Be₂⁷⁺ at a bond length of 2, lowest δu state: finding a lower bound with a short, complete proof

An electron moves around two fixed nuclei on the z axis: A, of charge 4, at z = −1, and B, of charge 4, at z = 1. Its distances are a from A and b from B. E is the lowest level with angular momentum 2 about the z axis that is odd in z. In atomic units, without the constant Coulomb energy between A and B,
  H = −∇²/2 + V, with V = −4/a − 4/b.
A large variational calculation gives a computed E, which guides the searches but is not used in the proofs. The task is to prove a lower bound without a basis set, and to find an upper bound.

Use the prolate spheroidal coordinates λ = (a + b)/2 and μ = (a − b)/2, and let p = λ² − μ², so that λ ≥ 1, −1 ≤ μ ≤ 1 and V = −8λ/p. The lowest state is unique and has no nodes beyond those that its symmetry forces, so it is χ times a function of λ and μ that is even in μ, where χ = (x + iy)²z. As ∇²χ = 0, ∇²(χf) = χΔf, where Δf = ∇²f + 2∇χ·∇f/χ. Then
  |∇λ|² = (λ² − 1)/p, |∇μ|² = (1 − μ²)/p, ∇λ·∇μ = 0, Δλ = 8λ/p − 2/(λp), Δμ = 2/(μp) − 8μ/p.

The local energy of φ = χ exp(−S) is
  W = Hφ/φ = V + ΔS/2 − |∇S|²/2.
For any state ψ of this form, integration by parts gives ⟨ψ|H − W|ψ⟩ = ∫|∇ψ − ψ∇φ/φ|²/2 ≥ 0, so E ≥ inf W (Barta's inequality). Here S must be finite inside the region. It may have cusps, but no kink across a surface, which would add a delta function to W. To be checked by hand, the proof must be short, so allow at most 20 terms in the numerator of W minus a constant, as one fraction in λ and μ. Limits are for ε → 0⁺. Proved bounds are rounded outwards, the window comes from the printed bounds, and its percentage is rounded up.

A beam search adds simple terms to S one at a time, within that limit, with constants sized from the variational calculation. At each step it keeps up to three forms of S, judged by their gap to the computed E and the length of the numerator, and in all it tries about 70. The steps below retrace the winning form, and show in hindsight that all but the last fall short of the final bound. Each new term is compared with others that are picked afterwards, from those that do clearly worse, or from the best few of those that are too long for the search.

Start with S = αλ, for which
  W = −α/(λp) − α²(λ² − 1)/(2p) + 4(α − 2)λ/p.
A search over simple configurations finds a few that bound inf W from above.
  At λ = 1 + ε, μ = 1 (at B), εW tends to C₁ = 3α/2 − 4, which must not be negative.
  At λ = 1/ε + 1, μ = 1 (far away, on the axis, on the side of B), W tends to W₁ = −α²/2.
So inf W ≤ W₁ + 2C₁ = −α²/2 + 3α − 8 = −7/2 − (α − 3)²/2. Whatever the coefficients, that is at most −3.5.

Some candidates for a term βf, with all the coefficients optimized (computed):
  f | terms in the numerator | best β | inf W
  ln(0.5 + μ²) | 13 | −0.27 | −2.67
  μ²/(0.5 + μ²) | 21 | −0.42 | −3.08
  ln(λ) | 6 | 0.62 | −2.30
Another candidate within the limit, μ²/λ, does better at this step. But the winning form has f = ln(λ), for which Δf = (7 − 1/λ²)/p, so that S = αλ + β ln(λ) and
  W = −β(λ² − 1)/(2λ²p) − β/(λ²p) − α/(λp) + 4β/p + 4(α − 2)λ/p − (β/λ + α)²(λ² − 1)/(2p).
A search over simple configurations finds a few that bound inf W from above.
  At λ = 2, μ = 1 (on the axis, 1.0 from B), W is W₁ = −α²/2 − αβ/2 − β²/8 + 5α/2 + 9β/8 − 16/3.
  At λ = 5, μ = 1 (on the axis, 4.0 from B), W is W₂ = −α²/2 − αβ/5 − β²/50 + 33α/40 + 29β/200 − 5/3.
So inf W ≤ 2W₁/3 + W₂/3 = −α²/2 − 2αβ/5 − 9β²/100 + 233α/120 + 479β/600 − 37/9 = −63773/28800 − (120α + 48β − 233)²/28800 − (12β − 13)²/14400. Whatever the coefficients, that is at most −2.21.

Some candidates for a term γf, with all the coefficients optimized (computed):
  f | terms in the numerator | best γ | inf W
  μ²/(0.5 + μ²) | 26 | −0.30 | −2.18
  μ⁴ | 9 | −0.19 | −1.99
  1/λ | 8 | −0.20 | −2.29
  1/λ² | 9 | −0.061 | −2.29
  μ⁴/λ² | 14 | −0.83 | −2.04
Another candidate within the limit, μ²/(5 + λ), does better at this step. But the winning form has f = μ⁴, for which Δf = 4(5μ² − 11μ⁴)/p, so that S = αλ + β ln(λ) + γμ⁴ and
  W = −β(λ² − 1)/(2λ²p) − β/(λ²p) − α/(λp) + 4β/p + 4(α − 2)λ/p + 6γμ²(1 − μ²)/p + 4γμ²/p − 16γμ⁴/p − 8γ²μ⁶(1 − μ²)/p − (β/λ + α)²(λ² − 1)/(2p).
A search over simple configurations finds a few that bound inf W from above.
  At λ = 2, μ = 2/3 (1.3 from B), W is W₁ = −27α²/64 − 27αβ/64 − 27β²/256 − 80γ²/729 + 135α/64 + 243β/256 + γ/36 − 9/2.
  At λ = 1, μ = 0.5 (between A and B, 0.50 from B), W is W₂ = −γ²/8 + 4α + 4β + 3γ/2 − 32/3.
  At λ = 3, μ = 0.75 (2.3 from B), W is W₃ = −64α²/135 − 128αβ/405 − 64β²/1215 − 189γ²/2560 + 112α/81 + 496β/1215 − 19γ/120 − 128/45.
So inf W ≤ W₁/2 + W₂/50 + 12W₃/25 = −63143α²/144000 − 156661αβ/432000 − 404447β²/5184000 − 1082503γ²/11664000 + 155381α/86400 + 3890903β/5184000 − 289γ/9000 − 5743/1500, which is concave. Whatever the coefficients, that is at most −1.978.

Some candidates for a term δf, with all the coefficients optimized (computed):
  f | terms in the numerator | best δ | inf W
  ln(3 + λ²) | 21 | −0.19 | −1.986
  ln(0.5 + μ²) | 18 | −0.12 | −1.951
  λ² | 11 | no gain (meaning under about 1% of what is left to gain)
  μ⁴/λ² | 19 | −0.056 | −1.992
  μ²/(5 + λ) | 30 | −1.6 | −1.952
  μ²/λ | 16 | −0.20 | −1.975
The winning form has f = ln(0.5 + μ²), for which Δf = (6(1 − 3μ²)/(0.5 + μ²) + 4(μ⁴ − μ²)/(0.5 + μ²)²)/p, so that S = αλ + β ln(λ) + γμ⁴ + δ ln(0.5 + μ²).
The optimum has α ≈ 1.86, β ≈ 0.395, γ ≈ −0.106 and δ ≈ −0.119. To leave room to round the coefficients, aim for E ≥ −1.953. No short proof of that is found, so settle for E ≥ −1.96.

Round the coefficients to fractions one at a time, optimizing the rest again. Repeat with larger denominators, and keep the shortest proof found. With S = 28λ/15 + 2 ln(λ)/5 − μ⁴/10 − 7 ln(0.5 + μ²)/60,
  p(V + 1.96) = 49λ²/25 − 8λ − 49μ²/25
  pΔS/2 = −1/(5λ²) − 28/(15λ) + 7/5 + 112λ/15 − μ² + 11μ⁴/5 − 7/(20(0.5 + μ²)) + 21μ²/(20(0.5 + μ²)) + 7μ²/(30(0.5 + μ²)²) − 7μ⁴/(30(0.5 + μ²)²)
  p|∇S|²/2 = (2/(5λ) + 28/15)²(λ² − 1)/2 + (1 − μ²)(−2μ³/5 − 7μ/(30(0.5 + μ²)))²/2
The variables separate, as p(W + 1.96) = F + G with
  F = −3/(25λ²) − 28/(25λ) + 689/225 − 32λ/25 + 49λ²/225
  G = −74μ²/25 + 11μ⁴/5 − 7/(20(0.5 + μ²)) + 21μ²/(20(0.5 + μ²)) + 7μ²/(30(0.5 + μ²)²) − 7μ⁴/(30(0.5 + μ²)²) − (1 − μ²)(−2μ³/5 − 7μ/(30(0.5 + μ²)))²/2
Numerically, F is lowest near λ = 2.49, at 0.756, and G near μ = 0.71, at −0.720. As p > 0, it is enough to prove F ≥ 0.74 and G ≥ −0.74.
Clearing the denominators of F,
  N = 450λ²(F − 0.74) = −54 − 504λ + 1045λ² − 576λ³ + 98λ⁴
Put λ = 1 + v, with v ≥ 0. Then
  N = 9 + 250v − 95v² − 184v³ + 98v⁴
    Its terms come closest to cancelling near v = 1.5, so try simple squares, including some that are small there, and choose among them by linear programming:
    = v(3 − 2v)²(54 + 49v)/2 + 9 + 7v + 17v²/2 + 2v³
Clearing the denominators of G,
  M = 450(1 + 2μ²)²(0.74 + G) = 18 + 686μ² − 1571μ⁴ − 1488μ⁶ + 4020μ⁸ + 144μ¹²
Using the symmetry, take 0 ≤ μ ≤ 1. Then rounding each coefficient down gives M ≥ 2R, where
  R = 9 + 340μ² − 800μ⁴ − 750μ⁶ + 2000μ⁸ + 70μ¹²
    Its terms come closest to cancelling near μ² = 0.52, so try simple squares, including some that are small there, and choose among them by linear programming:
    = (1 − 2μ²)²(3 + 500μ⁴) + 11μ²(8 − 15μ²)²/2 + 6 + 8μ⁴ + 25μ⁶/2 + 70μ¹²
In the final forms, every term is a product of squares and of factors that are nonnegative in the allowed ranges, so W ≥ −1.96 everywhere, and E ≥ −1.96.

For an upper bound, try ψ = χP exp(−S), with S = αλ and P a polynomial. With the parameters optimized (computed), a constant polynomial gives −1.9274.
For one more term in it, seven candidates are tried. The best, and a few of those that do clearly worse, would give:
  λ²μ²: −1.9300
  λμ²: −1.9306
  μ⁴: −1.9304
  μ²: −1.9310
  λ: −1.9274
Keep μ².

Take S = 2λ and P = 4 + μ². By the variational principle E ≤ ⟨WP² + |∇P|²/2⟩/⟨P²⟩, where ⟨X⟩ is the mean of X with weight |χ|² exp(−2S). Here
  W = V + ΔS/2 − |∇S|²/2 = −2(1/λ − 1 + λ²)/p
  P² = 16 + 8μ² + μ⁴
  |∇P|²/2 = 2(μ² − μ⁴)/p
The volume element times |χ|² is proportional to λ²μ²(1 − μ²)²(λ² − 1)²(λ² − μ²), with μ from 0 to 1 and λ from 1 to ∞. Every integrand is then a polynomial times exp(−kλ), and the integrals Aₙ of λⁿ exp(−kλ) obey Aₙ = A₀ + nAₙ₋₁/k. This gives ⟨1/(λp)⟩ ≈ 0.1033, ⟨1/p⟩ ≈ 0.2094, ⟨μ²/(λp)⟩ ≈ 0.03442, ⟨λ²/p⟩ ≈ 1.070, ⟨μ²/p⟩ ≈ 0.06979, ⟨μ⁴/(λp)⟩ ≈ 0.01564, ⟨μ²⟩ ≈ 0.3249, ⟨λ²μ²/p⟩ ≈ 0.3566, ⟨μ⁴⟩ ≈ 0.1450 and ⟨λ²μ⁴/p⟩ ≈ 0.1621.
With the exact means, ⟨P²⟩ ≈ 18.7440 and ⟨WP² + |∇P|²/2⟩ ≈ −36.1932, which proves E ≤ −1.9309.

Together, −1.96 ≤ E ≤ −1.9309, a window of 0.0291. The continuum for this symmetry starts at 0, so the state is bound, and the window is at most 1.6% of its binding energy.